A Landau-level droplet of five spin-polarized fermions at L = 29 with Coulomb repulsion: bounds from smaller clusters

Five spin-polarized fermions in the plane are restricted to one Landau level, with orbitals of angular momentum 0, 1, 2, … and total angular momentum L = 29, which leaves 164 states. A pair of relative angular momentum m (odd) has the energy V_m = (2m − 1)!!/(2m)!!, which is 1/r in the lowest level, scaled. Bound the least interaction energy E.

Bounds are rounded outwards (lower ones down, upper ones up), the certificate's constant down, and the first term of each S(x) up. Gaps come from the printed numbers.

The energy is Σ V_m n_m, where n_m ≥ 0 is the mean number of pairs with that m, so conditions on the n_m bound it from below. The m of the 10 pairs sum to 5/2 times the part of L that isn't in the centre of mass, so Σ m n_m ≤ 5·29/2 = 72.5, a mean m ≤ 29/4. The optimum, on the convex hull of V_m, is n₇ = 8.75 and n₉ = 1.25, with V₇ = 429/2048 and V₉ ≈ 0.1855, so E ≥ 8.75·(429/2048) + 1.25·0.1855 → 2.06.

The guiding-centre structure factor at wave number √x is a mean square. Averaged over directions, that says S(x) = 2.5 exp(x/2) + Σ n_m L_m(x) ≥ 0, with Laguerre's L_m. With the first term rounded up, that optimum has S(0.5) ≈ 3.22 + 8.75·(−0.518) + 1.25·(−0.453) ≈ −1.9. Imposing it at 19 points up to x = 5 gives 2.25, at n₃ ≈ 1.06, n₅ ≈ 5.87 and n₁₃ ≈ 3.08 (rounded afterwards). The rounded certificate is V_m ≥ 0.3762 − 0.0157 m + 0.117 L_m(0.5) for m = 1, 3, …, 29, so E ≥ 10·0.3762 − 0.0157·72.5 − 0.117·3.22 ≥ 2.24. The unrounded certificate, which isn't printed, proves the stronger 2.25.

Clusters give another bound. Let e_k(M) be the least energy of k particles with angular momentum M. Any k of the five have the same energy per pair as the whole, and a mean internal M ≤ 29(k − 1)/4, so the lower convex hull of e_k over all M ≤ 29 bounds that energy. Only M near the mean are listed, but the hull also takes in the others, bounded by diagonalization or by the hull for k − 1.
k = 3, mean M ≤ 29/2: for M = 10 to 19, e₃ ≥ 0.8085, 0.7785, 0.6986, 0.6986, 0.6823, 0.6234, 0.6234, 0.6117, 0.5682, 0.5682. The hull rests on M = 12 and 15, so E ≥ (10/3)·[(1/6)·0.6986 + (5/6)·0.6234] ≥ 2.11.
k = 4, mean M ≤ 87/4: for M = 17 to 26, e₄ ≥ 1.6131, 1.4733, 1.4733, 1.4423, 1.4038, 1.3289, 1.3289, 1.305, 1.2838, 1.219. The hull rests on M = 18 and 22, so E ≥ (10/6)·[(1/16)·1.4733 + (15/16)·1.3289] ≥ 2.22.

From above, the best single configuration, in the orbitals 3, 5, 6, 7, 8, has n₁, n₃, …, n₁₅ ≈ 1.84, 1.38, 1.18, 1.33, 1.63, 1.22, 1.02, 0.39 and, from all its unrounded n_m, E ≤ 2.65. Diagonalization gives 0.56, 2.53, 2.01, 1.17, 0.87, 1.00, 0.89, 0.57 and E ≤ 2.42.
bound | largest matrix | E ≥ | gap/2.42 | time
pairs | 1 | 2.06 | 15% | –
pairs and S(x) | 1 | 2.25 | 7.0% | 5 ms
k = 3 | 30 | 2.11 | 13% | 20 ms
k = 4 | 150 | 2.22 | 8.3% | 40 ms

For L = 26 to 31, the best of these methods, rerun at each L, put E in [2.37, 2.53], [2.33, 2.50], [2.29, 2.46], [2.25, 2.42], [2.21, 2.29], [2.17, 2.29].